Band bottom of a centred rectangular array of quantum dots with plane group cm

A particle in the infinite continuum has H = −∇²/(4π²) + V. The cell is spanned by perpendicular vectors of lengths 1 and 1.25, with the extra translation (1/2, 1/2). With centres in fractional coordinates, V = −1 in discs of radius 0.14 centred at (0.2, 0.7) and (0.3, 0.2); V = −2.5 in a disc of radius 0.11 centred at (0, 0.35); and V = 0 elsewhere. Bound its least energy E₀.

Bounds are rounded outwards (lower ones down, upper ones up), and each term in a sum's upper bound is rounded up. Percentage widths come from the printed numbers.

The discs fill f = 4×π×0.14²/1.25 ≈ 0.1970 and 2×π×0.11²/1.25 ≈ 0.06082 of the cell. So ⟨V⟩ ≈ −0.3491, its variance is σ² ≈ 0.4553, and −2.5 ≤ E₀ ≤ −0.349. Wave vectors are listed in the reciprocal basis, so exp(2πi G·r) is periodic for integers G = (h, j) with h + j even, and |G|² = h² + 0.64j². The ground state is periodic, and every wave but the constant has kinetic energy t = |G|² ≥ 1.64. Temple's bound fails, since 1.64 − 2.5 doesn't exceed ⟨V⟩. Capping all those t at 1.64 lowers H to 1.64 + V minus 1.64 times the projector on the constant. So E is a lower bound if 1.64 + V − E is positive, with harmonic mean at least 1.64. At E = −1.125 that mean is 1/(0.197/1.765 + 0.06082/0.265 + 0.74218/2.765) ≈ 1.6406.

The Fourier coefficients are V(G) = Σ V f F S, where F = 2J₁(x)/x at x = 2π|G| × radius, and S is the mean of exp(−2πi G·r) over the centres. Let w sum |V(G)|² over a set of equivalent G, so that by Parseval the w total σ². Off the constant, H ≥ t − 2.5, so by the Schur complement any E below −0.86 with Σ w/(t − 2.5 − E) ≤ ⟨V⟩ − E is a lower bound. Try E = −0.964, with F and w calculated from unrounded values:

G | count | t | x | F | S | w | w/(t − 1.536) ≤
(1, 1) | 4 | 1.64 | 1.13, 0.89 | 0.850, 0.905 | −0.095 + 0.294i, −0.588 − 0.809i | 0.05300 | 0.5097
(0, 2) | 2 | 2.56 | 1.41, 1.11 | 0.772, 0.855 | −0.809 − 0.588i, −0.309 + 0.951i | 0.05562 | 0.0544
(2, 0) | 2 | 4 | 1.76, 1.38 | 0.660, 0.779 | −0.809, 1 | 0.000355 | 0.0002
(2, 2) | 4 | 6.56 | 2.25, 1.77 | 0.486, 0.656 | 0.655 + 0.476i, −0.309 + 0.951i | 0.08300 | 0.0166
(1, 3) | 4 | 6.76 | 2.29, 1.80 | 0.474, 0.647 | 0.25 − 0.182i, 0.951 − 0.309i | 0.06368 | 0.0122
(3, 1) | 4 | 9.64 | 2.73, 2.15 | 0.316, 0.525 | 0.25 − 0.769i, −0.588 − 0.809i | 0.05456 | 0.0068
(0, 4) | 2 | 10.24 | 2.81, 2.21 | 0.288, 0.501 | 0.309 + 0.951i, −0.809 − 0.588i | 0.00406 | 0.0005
(2, 4) | 4 | 14.24 | 3.32, 2.61 | 0.128, 0.359 | −0.25 − 0.769i, −0.809 − 0.588i | 0.0208 | 0.0017

The remaining 0.120, or 26% of σ², has t ≥ 14.76 and adds at most 0.0091. The total, 0.6112, is under ⟨V⟩ − E ≥ 0.6149, so E₀ ≥ −0.964, which beats −1.125.

Now keep all waves below t = Λ, and write [g] for a function's matrix in them. Schur's bound subtracts ([V²] − [V]²)/(Λ − 2.5 − E) from [V]. Capping the kinetic energy at Λ replaces [V] by [1/(Λ + V − E)]⁻¹ − Λ + E, since a positive g is at least [1/g]⁻¹. Either way, E is a lower bound if t plus that matrix has no eigenvalue below E.

waves | Λ | Ritz (upper) | Schur | capped | width/(⟨V⟩ − E₀) | time
1 | 1.64 | −0.34 | −1.33 | −1.13 | 674% | 12 ms
9 | 6.56 | −0.40 | −0.54 | −0.52 | 102% | 31 ms
23 | 14.2 | −0.456 | −0.481 | −0.478 | 19% | 29 ms
67 | 36 | −0.4649 | −0.4694 | −0.4692 | 3.7% | 73 ms
199 | 102 | −0.46609 | −0.46695 | −0.46694 | 0.73% | 0.6 s
593 | 306 | −0.46630 | −0.46648 | −0.46648 | 0.15% | 7.6 s

So −0.46648 ≤ E₀ ≤ −0.46630. The table's percentages take ⟨V⟩ − E₀ as 0.1172. From 67 waves on, the width falls about as Λ^−1.5. The Ritz state has kinetic energy 0.16, and 20% and 17% of its weight in the two sets of discs, which fill 20% and 6.1%.

Second-order perturbation theory has Σw/t ≈ 0.0323 + 0.0217 + 0.0001 + 0.0127 + 0.0094 + 0.0057 + 0.0004 + 0.0015, plus at most 0.0082. Its energy, in [−0.442, −0.432], is provably too high.

At other strengths:

V scaled by | ⟨V⟩ | capped, one wave | E₀ from 199 waves
−1 | 0.349 | 0.195 | [0.2793, 0.2797]
0.25 | −0.087 | −0.110 | [−0.0931, −0.0930]
1 | −0.349 | −1.125 | [−0.46694, −0.46609]
4 | −1.396 | −8.481 | [−4.764, −4.736]